Cutting a C₂₂H₁₆ hydrocarbon with four hexagons into fragments: lower bounds in the Hubbard model

The molecule is C₂₂H₁₆, with the SMILES C=C1C(=CC2=CC=CC=C2)C2=CC=CC=C2C2=CC=CC=C12. Its 22 carbons, numbered in that order, have one π orbital each, and the 25 bonds are 1–2–…–10, 11–12–…–22, 2–22, 3–11, 5–10, 11–16 and 17–22. The Hamiltonian is H = −t Σ hᵢⱼ + U Σ nᵢ↑nᵢ↓, where hᵢⱼ = Σσ (c†ᵢσ cⱼσ + h.c.) hops along a bond. Here t = 1 and U = 8, so energies are in units of t.

We bound E₀, the lowest energy of this finite lattice model with 22 π electrons, using interacting pieces of at most six atoms.

Bounds are rounded outwards (lower ones down, upper ones up). Gaps and percentages come from the printed numbers.

From above, the best determinant found, which breaks spin symmetry with |n↑ − n↓| up to 0.97, gives −6.117 and a matrix-product state of bond dimension 300 gives E₀ ≤ −7.955, with a hopping energy of −15.2. For a lower bound, put xᵢ = nᵢ − 1 and qᵢ = xᵢ²/2. Since Σxᵢ = 0, the on-site terms equal 8Σqᵢ. If H is cut into pieces, E₀ is at least the sum of their lowest eigenvalues, each taken over all electron numbers N and spins S (Anderson's bound).

Start with the bonds. Each term is shared equally among those of the 25 pieces that contain it. Like pieces share a row.

piece | how many | N, S | energy ≥
−h₁₂ + 8q₁ + (8/3)q₂ | 1 | 2, 0 | −0.6667
−h₂₃ + (8/3)(q₂ + q₃) | 6 | 2, 0 | −1.0704
−h₃₄ + (8/3)q₃ + 4q₄ | 8 | 2, 0 | −0.9368
−h₆₇ + 4(q₆ + q₇) | 10 | 2, 0 | −0.8285

So E₀ ≥ −0.6667 − 6×1.0704 − 8×0.9368 − 10×0.8285 = −22.8685. The pieces' ground states disagree: ⟨q₂⟩ is 0.050 in {1, 2} but 0.111 in {2, 22} (the symmetry-averaged trial state has 0.048). Moving a little of a term to the piece where it contributes the higher energy raises the sum.

The next table tunes the shares, then adds a free-electron piece that spans the whole graph (its minimum is −Σ|one-electron levels|), and then lets overlapping pieces trade terms Sᵢ·Sⱼ, xᵢxⱼ and longer hops that cancel in the sum. A piece that lies inside a larger one is dropped. A linking piece is a bond that those rings miss, with its neighbours if that makes at most six.

pieces | how many | atoms in each | equal | tuned | free piece | trades | gap/hopping energy | seconds
bonds | 25 | 2 | −22.87 | −22.61 | −20.40 | −20.40 | 82% | 4.6
stars (an atom and its neighbours) | 21 | 3–4 | −12.75 | −10.07 | −10.07 | −9.97 | 13% | 9.3
connected triples | 35 | 3 | −14.09 | −11.85 | −11.85 | −11.78 | 25% | 10
hexagons with linking pieces | 7 | 4–6 | −10.65 | −9.65 | −9.65 | −9.54 | 10% | 21
connected sets of four | 57 | 4 | −13.61 | −9.59 | −9.59 | −9.31 | 8.9% | 120
bonds with all their neighbours | 24 | 4–6 | −12.10 | −9.15 | −9.15 | −8.90 | 6.2% | 59

For the bonds with all their neighbours, the three steps remove 71%, 0% and 6% of the equal shares' gap. The connected sets of four end above the hexagons with linking pieces, although the latter have up to six atoms.

Here is a whole certificate on the hexagons with linking pieces, with the shares from the column “tuned” rounded. A piece's slack is its mean in the trial state less its bound.

piece | copies | N, S | energy ≥ | slack
−h₁₂ − 0.5h₂₃ − 0.9h₂,₂₂ + 8q₁ + 8.2q₂ − 0.1q₃ + 1.9q₂₂ | 1 | 3, 1/2 or 5, 1/2 | −0.928 | 0.209
−0.5h₂₃ − 0.8h₃₄ − 0.9h₃,₁₁ − 0.2h₄₅ − 0.1q₂ + 8.2q₃ + 4q₄ + 0.1q₅ + 2.1q₁₁ | 1 | 4, 0 or 6, 0 | −0.960 | 0.291
−0.1(h₂,₂₂ + h₃,₁₁) − 0.5(h₁₁,₁₆ + h₁₇,₂₂) − h₁₆,₁₇ − 0.1q₂ + 1.6(q₁₁ + q₂₂) + 5.3(q₁₆ + q₁₇) | 1 | 5, 1/2 or 7, 1/2 | −1.003 | 0.541
−0.2h₃₄ − 0.8h₄₅ − 0.6(h₅₆ + h₅,₁₀) − 0.1q₃ + 4q₄ + 8.3q₅ + 0.7(q₆ + q₁₀) | 1 | 4, 1 or 6, 1 | −0.789 | 0.137
−0.4(h₅₆ + h₅,₁₀) − (h₆₇ + h₇₈ + h₈₉ + h₉,₁₀) − 0.4q₅ + 7.3(q₆ + q₁₀) + 8(q₇ + q₈ + q₉) | 1 | 5, 1/2 or 7, 1/2 | −1.702 | 0.071
−(h₁₁,₁₂ + h₁₂,₁₃ + h₁₃,₁₄ + h₁₄,₁₅ + h₁₅,₁₆) − 0.5h₁₁,₁₆ + 4.3q₁₁ + 8(q₁₂ + q₁₃ + q₁₄ + q₁₅) + 2.7q₁₆ | 1 | 6, 0 | −2.191 | 0.278
−(h₁₇,₁₈ + h₁₈,₁₉ + h₁₉,₂₀ + h₂₀,₂₁ + h₂₁,₂₂) − 0.5h₁₇,₂₂ + 2.7q₁₇ + 8(q₁₈ + q₁₉ + q₂₀ + q₂₁) + 4.5q₂₂ | 1 | 6, 0 | −2.181 | 0.271

So E₀ ≥ −0.928 − 0.960 − 1.003 − 0.789 − 1.702 − 2.191 − 2.181 = −9.754. The slacks add up to 1.798, which is this certificate's gap up to rounding, and 30% of that lies in the piece on {2, 3, 11, 16, 17, 22}. The best entry in the table of all the cuts gives −8.90 ≤ E₀ ≤ −7.955.